Handy–Bessis bounds for a linear rotor in the potential −8 cos⁴θ, with M = 0

A linear rigid rotor at an angle θ to a field has H = J² + V, with V = −8 cos⁴θ, in units of its rotational constant. Its angular momentum about the field is M = 0, and J is not truncated. Bound the lowest level of this sector, E₀.

Bounds, including derived ones, are rounded outwards (lower ones down, upper ones up). Widths and widening factors come from the printed numbers, and keep two significant digits.

Let z = cos θ, with a prime for d/dz. The lowest state has no node, so μₜ = ∫zᵗψ dz are the moments of a positive measure. For a test function h, (H − E)h = R with
  R = (z² − 1)h″ + 2zh′ + (−8z⁴ − E)h.
At E = E₀, ∫Rψ dz = 0. Taking h = zᵗ for even t gives
  −8μₜ₊₄ + [t(t + 1) − E]μₜ − t(t − 1)μₜ₋₂ = 0
With μ₀ = 1, in terms of E and μ₂,
  μ₄ = −0.125E
  μ₆ = −0.25 + 0.75μ₂ − 0.125Eμ₂
  μ₈ = (−20E + E² − 96μ₂)/64
  μ₁₀ = (−84 + 32E + 252μ₂ − 48Eμ₂ + E²μ₂)/64
  μ₁₂ = (896 − 1440E + 92E² − E³ − 9600μ₂ + 544Eμ₂)/512

Their Hankel matrix must be positive, also when weighted by 1 − z². For instance,
  μ₄ − μ₂² = −0.125E − μ₂² ≥ 0
  μ₂μ₆ − μ₄² = (−E² − 16μ₂ + 48μ₂² − 8Eμ₂²)/64 ≥ 0
Where that fails, some h has R > 0, which the integral above forbids at E₀. At E = −3.4,
  h = z⁴ + 0.7
  h′ = 4z³
  h″ = 12z²
  R = −8z⁸ + 17.8z⁴ − 12z² + 2.38
R is positive for −1 < z < 1. As h > 0 too, the local energy E + R/h exceeds E, and E₀ > −3.4 (Barta).
At E = −2.55,
  h = z⁸ + z⁶ + 3.3z⁴ + 4.4z² + 3.5
  h′ = 8z⁷ + 6z⁵ + 13.2z³ + 8.8z
  h″ = 56z⁶ + 30z⁴ + 39.6z² + 8.8
  R = −8z¹² − 8z¹⁰ + 48.15z⁸ − 46.65z⁶ + 16.415z⁴ − 1.98z² + 0.125
R is positive for −1 < z < 1, with minimum 0.015 at z ≈ ±0.773. Also h > 0, so E₀ > −2.55.
At E = −2,
  h = −z⁴ − 0.7z² − 0.6
  h′ = −4z³ − 1.4z
  h″ = −12z² − 1.4
  R = 8z⁸ + 5.6z⁶ − 17.2z⁴ + 6.4z² + 0.2
R is positive for −1 < z < 1, with minimum 0.059 at z ≈ ±0.808. Here h < 0, so the local energy E + R/h is below E, and E₀ < −2.
At E = −2.525,
  h = −z⁸ − z⁶ − 3.4z⁴ − 4.5z² − 3.56
  h′ = −8z⁷ − 6z⁵ − 13.6z³ − 9z
  h″ = −56z⁶ − 30z⁴ − 40.8z² − 9
  R = 8z¹² + 8z¹⁰ − 47.325z⁸ + 47.475z⁶ − 18.105z⁴ + 2.4375z² + 0.011
R is positive for −1 < z < 1, with minimum 0.011 at z = 0. Here h < 0, so the local energy E + R/h is below E, and E₀ < −2.525.
The table has the best bounds found as more moments are used, each with an exactly checked h. Diagonalization guides the search for E. The interval's width is relative to the first excitation energy in this sector, E₁ − E₀ ≈ 0.572.

moments up to | largest parity block | E₀ | width | seconds
z⁴ | 2 | [−8.02, 0.01] | 14 | 0.05
z⁶ | 2 | [−5.13, −0.88] | 7.4 | 0.04
z⁸ | 3 | [−3.14, −2.09] | 1.8 | 0.04
z¹⁰ | 3 | [−2.63, −2.46] | 0.30 | 0.04
z¹² | 4 | [−2.545, −2.528] | 0.030 | 0.04
z¹⁴ | 4 | [−2.5364, −2.5349] | 0.0026 | 0.05
z¹⁶ | 5 | [−2.535616, −2.535522] | 1.6×10⁻⁴ | 0.06
z²⁰ | 6 | [−2.53556585, −2.53556559] | 4.5×10⁻⁷ | 0.08

With moments up to z¹⁰: leaving out the matrix weighted by 1 − z² widens the interval to [−30.92, −2.46], by a factor of 170.

Perturbation theory about the free rotor multiplies its lowest state by 1 + h₁ + h₂ + …, with
  h₁ = 0.8z² + 0.4z⁴
  h₂ = (8448z² + 6744z⁴ + 5000z⁶ + 1050z⁸)/23625
Its partial sums, of the terms as rounded, compare with the best bounds on E₀ as follows.

order | energy term | sum | (sum − nearer bound)/(E₁ − E₀)
0 and 1 | −1.6 | −1.60000 | 1.6
2 | −5632/7875 ≈ −0.71517 | −2.31517 | 0.39
3 | ≈ −0.25742 | −2.57259 | −0.065
4 | ≈ −0.02547 | −2.59806 | −0.11
5 | ≈ 0.04145 | −2.55661 | −0.037
6 | ≈ 0.02906 | −2.52755 | 0.014

Let E* be the lowest level for M = 1. With test functions (1 − z²)^(1/2) h,
  R = (z² − 1)h″ + 4zh′ + (−8z⁴ + 2 − E)h
  −8μₜ₊₄ + [(t + 1)(t + 2) − E]μₜ − t(t − 1)μₜ₋₂ = 0
  μ₄ = 0.25 − 0.125E
  μ₆ = −0.25 + 1.5μ₂ − 0.125Eμ₂
  μ₈ = (60 − 32E + E² − 96μ₂)/64
At E = 1.1,
  h = z⁶ + 1.6z⁴ + 2.06z² + 4.6
  h′ = 6z⁵ + 6.4z³ + 4.12z
  h″ = 30z⁴ + 19.2z² + 4.12
  R = −8z¹⁰ − 12.8z⁸ + 38.42z⁶ − 20.56z⁴ + 3.254z² + 0.02
R is positive for −1 < z < 1, with minimum 0.020 at z = 0. Also h > 0, so E* > 1.1.
At E = 1.27,
  h = −z⁴ − 0.9z² − 2.3
  h′ = −4z³ − 1.8z
  h″ = −12z² − 1.8
  R = 8z⁸ + 7.2z⁶ − 10.33z⁴ + 2.343z² + 0.121
R is positive for −1 < z < 1, with minimum 0.064 at z ≈ ±0.656. Here h < 0, so the local energy E + R/h is below E, and E* < 1.27.
Moments up to z²⁰ put E* in [1.139999741, 1.139999780], and E* − E₀ in [3.675565331, 3.675565630].